Charge transfer with four strictly correlated electrons on 9 sites of a triangular lattice

A finite lattice model has four electrons, at most one per site. Along two unit vectors at 60°, the sites are A (2,0), B (1,1), C (0,2), D (5,0), E (6,0), F (4,1), G (5,1), H (6,1), J (4,2):

    A     D E
   B     F G H
  C       J

The gate-screened pair energy 200(1/r − 1/√(r² + 4)) is rounded to w = 111, 40, 29, 15, 11, 8, 7, 5, 4, 4, 3, 2, 2 at squared distances r² = 1, 3, 4, 7, 9, 12, 13, 16, 19, 21, 25, 28, 31. For 0 ≤ x ≤ 0.7 the mean occupations are ρ = A 0.1 + x, B 0.2, C x, D 0.6, E 1 − x, F 0.4, G 0.6, H 0.7 − x, J 0.4. A plan is a mixture of configurations (lists of occupied sites) with these means, and V(x) is the least mean repulsion of any plan.

The pair energies are
    B   C  D   E   F   G   H   J
A 111  29 11   5  15   7   4   8
B     111  7   4  11   5   3   7
C          4   2   7   4   2   5
D            111 111 111  40  40
E                 40 111 111  29
F                    111  29 111
G                        111 111
H                             40

Lower bounds. For a potential u on the sites, let c be the least of repulsion minus summed u over the 126 configurations. Averaging over a plan gives V(x) ≥ c + Σ u_i ρ_i(x), a line of slope u_A + u_C − u_E − u_H. Each u below is optimal at the stated x, and a configuration that attains c is in brackets.
1. At x = 0, u = (14, 7, 0, 245, 310, 178, 369, 238, 160) has c = 356 − 938 = −582 (ADEG) and Σuρ = 983 − 534x, so V ≥ 401 − 534x.
2. At x = 0.7, u = (14, 8, 0, 123, 104, 130, 179, 46, 110) has c = 166 − 316 = −150 (ACDG) and Σuρ = 416.4 − 136x, so V ≥ 266.4 − 136x.
3. Lines 1 and 2 cross at x ≈ 0.34, where u = (14, 7, 0, 255, 242, 199, 322, 181, 181) has c = 204 − 692 = −488 (ADEJ) and Σuρ = 869.7 − 409x, so V ≥ 381.7 − 409x.
4. Lines 1 and 3 cross at x ≈ 0.15, where u = (14, 7, 0, 256, 253, 189, 323, 181, 171) has c = 356 − 846 = −490 (ADEG) and Σuρ = 873.9 − 420x, so V ≥ 383.9 − 420x.
5. Lines 2 and 3 cross at x ≈ 0.42, where u = (13, 7, 0, 190, 178, 134, 257, 117, 117) has c = 166 − 460 = −294 (ACDG) and Σuρ = 631.2 − 282x, so V ≥ 337.2 − 282x.
6. Lines 3 and 5 cross at x ≈ 0.35, where u = (14, 7, 0, 192, 179, 136, 259, 118, 118) has c = 166 − 465 = −299 (ACDG) and Σuρ = 636.6 − 283x, so V ≥ 337.6 − 283x.
7. Lines 2 and 5 cross at x ≈ 0.48, where u = (13, 7, 0, 127, 119, 130, 190, 58, 109) has c = 166 − 330 = −164 (ACDG) and Σuρ = 448.1 − 164x, so V ≥ 284.1 − 164x.
8. Lines 2 and 7 cross at x ≈ 0.63, where u = (14, 8, 0, 123, 115, 130, 190, 57, 110) has c = 166 − 327 = −161 (ACDG) and Σuρ = 441.7 − 158x, so V ≥ 280.7 − 158x.
9. Lines 7 and 8 cross at x ≈ 0.57, where u = (14, 8, 0, 126, 118, 130, 190, 57, 110) has c = 166 − 330 = −164 (ACDG) and Σuρ = 446.5 − 161x, so V ≥ 282.5 − 161x.
10. Lines 7 and 9 cross at x ≈ 0.53, where u = (14, 7, 0, 127, 119, 131, 191, 58, 110) has c = 166 − 332 = −166 (ACDG) and Σuρ = 449.6 − 163x, so V ≥ 283.6 − 163x.

Upper bounds. At both ends, and wherever the highest line changes, a plan attains it:
x = 0: 0.4 DEHJ + 0.3 EFGH + 0.2 BDEG + 0.1 AEFG costs 0.4·371 + 0.3·513 + 0.2·349 + 0.1·289 = 401.
Lines 1 and 4, x = 17.1/114 = 0.15: 0.4 DEHJ + 0.25 AEFG + 0.15 BDGH + 0.15 CEFG + 0.05 BDEG costs 0.4·371 + 0.25·289 + 0.15·277 + 0.15·275 + 0.05·349 = 320.9.
Lines 4 and 3, x = 2.2/11 = 0.2: 0.3 DEHJ + 0.2 AEFG + 0.2 BDGH + 0.2 CEFG + 0.1 ADEJ costs 0.3·371 + 0.2·289 + 0.2·277 + 0.2·275 + 0.1·204 = 299.9.
Lines 3 and 6, x = 44.1/126 = 0.35: 0.35 CEFG + 0.25 ADEJ + 0.2 BDGH + 0.15 ADHJ + 0.05 AEFG costs 0.35·275 + 0.25·204 + 0.2·277 + 0.15·143 + 0.05·289 = 238.55.
Lines 6 and 5, x = 0.4: 0.3 CEFG + 0.2 ADEJ + 0.2 ADHJ + 0.1 ACDG + 0.1 BDGH + 0.1 BEFG costs 0.3·275 + 0.2·204 + 0.2·143 + 0.1·166 + 0.1·277 + 0.1·282 = 224.4.
Lines 5 and 7, x = 53.1/118 = 0.45: 0.25 CEFG + 0.2 ACDG + 0.2 ADHJ + 0.15 ADEJ + 0.15 BEFG + 0.05 BDHJ costs 0.25·275 + 0.2·166 + 0.2·143 + 0.15·204 + 0.15·282 + 0.05·137 = 210.3.
Lines 7 and 10, x = 0.5: 0.3 ACDG + 0.2 ADHJ + 0.2 BEFG + 0.1 ADEJ + 0.1 CEFG + 0.1 CEFJ costs 0.3·166 + 0.2·143 + 0.2·282 + 0.1·204 + 0.1·275 + 0.1·194 = 202.1.
Lines 10 and 9, x = 1.1/2 = 0.55: 0.4 ACDG + 0.2 BEFG + 0.15 ADHJ + 0.15 CEFJ + 0.05 ADEJ + 0.05 AEFJ costs 0.4·166 + 0.2·282 + 0.15·143 + 0.15·194 + 0.05·204 + 0.05·208 = 193.95.
Lines 9 and 8, x = 1.8/3 = 0.6: 0.5 ACDG + 0.2 AEFJ + 0.1 BDHJ + 0.1 BEFG + 0.1 CEFJ costs 0.5·166 + 0.2·208 + 0.1·137 + 0.1·282 + 0.1·194 = 185.9.
Lines 8 and 2, x = 14.3/22 = 0.65: 0.55 ACDG + 0.15 AEFJ + 0.15 BEFJ + 0.05 ACFG + 0.05 BDHJ + 0.05 CEFJ costs 0.55·166 + 0.15·208 + 0.15·202 + 0.05·173 + 0.05·137 + 0.05·194 = 178.
x = 0.7: 0.5 ACDG + 0.2 BEFJ + 0.1 ACDJ + 0.1 ACFG + 0.1 AEFJ costs 0.5·166 + 0.2·202 + 0.1·97 + 0.1·173 + 0.1·208 = 171.2.
Mixing neighbouring plans attains it in between, so V is exact throughout. Its greatest sag below its end-to-end chord is 47.55, and relative to that the largest gap was 48% with 2 lines, 19% with 3 or 4, 8.7% with 5 or 6, 0.83% with 7, 0.21% with 8 and 0.070% with 9.

At a kink two potentials are optimal, so their difference stops a combination of counts n from fluctuating:
x | slope | in every optimal plan
0.15 | −534 → −420 | 11n(DFJ) − 46n(G) − 57n(EH) = −92, and also n(EGH) = 2
0.2 | −420 → −409 | 10n(FJ) − n(DG) − 11n(E) = −2, and also n(DEG) = 2
0.35 | −409 → −283 | n(ABC) = 1
0.4 | −283 → −282 | n(BC) − n(DFG) = −1
0.45 | −282 → −164 | 67n(G) + 63n(D) + 59n(EH) + 8n(J) + 4n(F) = 130, and also n(DEGH) = 2
0.5 | −164 → −163 | n(AFGJ) = 2
0.55 | −163 → −161 | 2n(B) + n(ACJ) = 2
0.6 | −161 → −158 | n(DE) = 1
0.65 | −158 → −136 | n(EGH) = 1
For any bias b between −409 and −283, V(x) − bx is least at x = 0.35.